Temple's bound with a proved gap for a 12-site piece of the triangular lattice in the Hubbard model

The sites, with one orbital each, lie on a triangular grid:

 1   2   3   4
   5   6       7
 8   9  10  11
  12

The 19 nearest-neighbour bonds are 1–2–3–4, 5–6, 8–9–10–11, 1–5, 2–5, 2–6, 3–6, 4–7, 5–8, 5–9, 6–9, 6–10, 7–11, 8–12 and 9–12. The Hamiltonian is H = −t Σ hᵢⱼ + Σ εᵢnᵢ + U Σ nᵢ↑nᵢ↓, where hᵢⱼ = Σσ (c†ᵢσ cⱼσ + h.c.) hops along a bond. Here t = −1 and U = 0.75, so energies are in units of |t|. The site energy εᵢ is 2 on site 9, and 0 elsewhere.

With six electrons and total spin 0, this finite lattice model has 15,730 multiplets, with energies E₀ ≤ E₁ ≤ …. We bound E₀ from both sides, using only products of the Hamiltonian with vectors.

Bounds are rounded outwards: lower ones (including Temple's ρ) down, and upper ones (the mean energies) up. Differences and percentages come from the printed numbers.

Temple's inequality says that a state with mean energy m and variance σ² gives E₀ ≥ m − σ²/(ρ − m), provided that m < ρ ≤ E₁. It follows from ⟨(H − E₀)(H − ρ)⟩ ≥ 0. A Ritz value for E₁ is an upper bound, so it can't serve as ρ. But the repulsion is positive, so no level Eⱼ falls as U grows, and at U = 0 all are known. The one-electron levels are −2.2287, −1.6999, −1.6220, −1.1697, −0.8485, −0.5130, −0.1562, 0.8078, 1.0100, 1.7327, 2.3191 and 4.3685. Listing their occupations from the lowest up, the free singlets begin:

level | occupations | energy
E₀ | 222 | −11.1012
E₁ | 2211 | −10.6489
E₂ | 2121 | −10.5710
E₃ | 22101 | −10.3277
E₄ | 21201 | −10.2498
E₅ | 2202 | −10.1966

The free E₁ gives ρ = −10.649, but at U = 0.75 the best trial state has m = −10.485661, which is above it. So start from E₄ ≥ −10.250 and raise U in steps, with the start and the steps planned from the numerical low spectrum up to the final U. Eⱼ ≥ x means that at most j levels lie below x, so finding i of them in a window under x leaves at most j − i below the window, there and at all larger U. Residuals verify each value to 10⁻⁴ (0.3 s in all, without the planning).

U | known | eigenvalues found below that | conclusion
0.05 | E₄ ≥ −10.250 | −10.2820 | E₃ ≥ −10.283
0.3 | E₃ ≥ −10.283 | −10.3128 | E₂ ≥ −10.313
0.4 | E₂ ≥ −10.313 | −10.3272 | E₁ ≥ −10.328

So ρ = −10.328 is valid at U = 0.75, whereas such a chain from E₂ or E₃ is estimated to end near −10.61 or −10.37. The trial states are Lanczos vectors grown from the free ground singlet, which has Σ⟨nᵢ↑nᵢ↓⟩ = 0.044 + 0.228 + 0.079 + 0.056 + 0.184 + 0.106 + 0.053 + 0.062 + 0.00003 + 0.054 + 0.050 + 0.010 ≈ 0.926, and so m ≈ −11.1012 + 0.75×0.926. The tridiagonal matrix begins with −10.41, −4.84, −3.52, −1.71, −0.21 on its diagonal and 0.55, 2.86, 3.74, 4.22 beside it. Lehmann's bound is Temple's for the vector of the same Krylov space that makes it highest. Widths are shares of the 0.0791 that m gains in all.

Lanczos steps | m ≥ E₀ | σ² | ρ − m | Temple | width | Lehmann | width
0 | −10.4066 | 0.305 | 0.0786 | −14.3 | 4922% | −14.3 | 4922%
1 | −10.46098 | 0.0783 | 0.13298 | −11.05 | 745% | −10.94 | 606%
2 | −10.475 | 0.0356 | 0.147 | −10.72 | 310% | −10.63 | 196%
3 | −10.480 | 0.0161 | 0.152 | −10.59 | 139% | −10.542 | 78%
4 | −10.4829 | 0.00996 | 0.1549 | −10.548 | 82% | −10.514 | 39%
6 | −10.4848 | 0.00327 | 0.1568 | −10.506 | 27% | −10.4933 | 11%
8 | −10.4853 | 0.00117 | 0.1573 | −10.4928 | 9.5% | −10.4882 | 3.7%
10 | −10.48554 | 0.000402 | 0.15754 | −10.4881 | 3.2% | −10.48650 | 1.2%
12 | −10.48561 | 0.000139 | 0.15761 | −10.48650 | 1.1% | −10.48595 | 0.43%
15 | −10.485648 | 0.000039 | 0.157648 | −10.48590 | 0.32% | −10.485730 | 0.10%
20 | −10.485661 | 0.0000048 | 0.157661 | −10.485692 | 0.039% | −10.485671 | 0.013%

Taking E₀ ≈ −10.485661, after two steps the upper bound is off by 0.011 and Temple's by 0.23. The inequality allows the admixed states to sit at ρ, 0.158 above E₀, while their typical excitation energy σ²/(m − E₀) is 0.0356/0.011 ≈ 3.2. The numerical E₁ ≈ −10.084 in place of ρ would narrow Temple's last bracket by a factor of 2.55. Temple's last bound is −10.485692, and Lehmann's best gives −10.485671 ≤ E₀ ≤ −10.485661. This singlet is nondegenerate, with the next at least 0.157661 higher.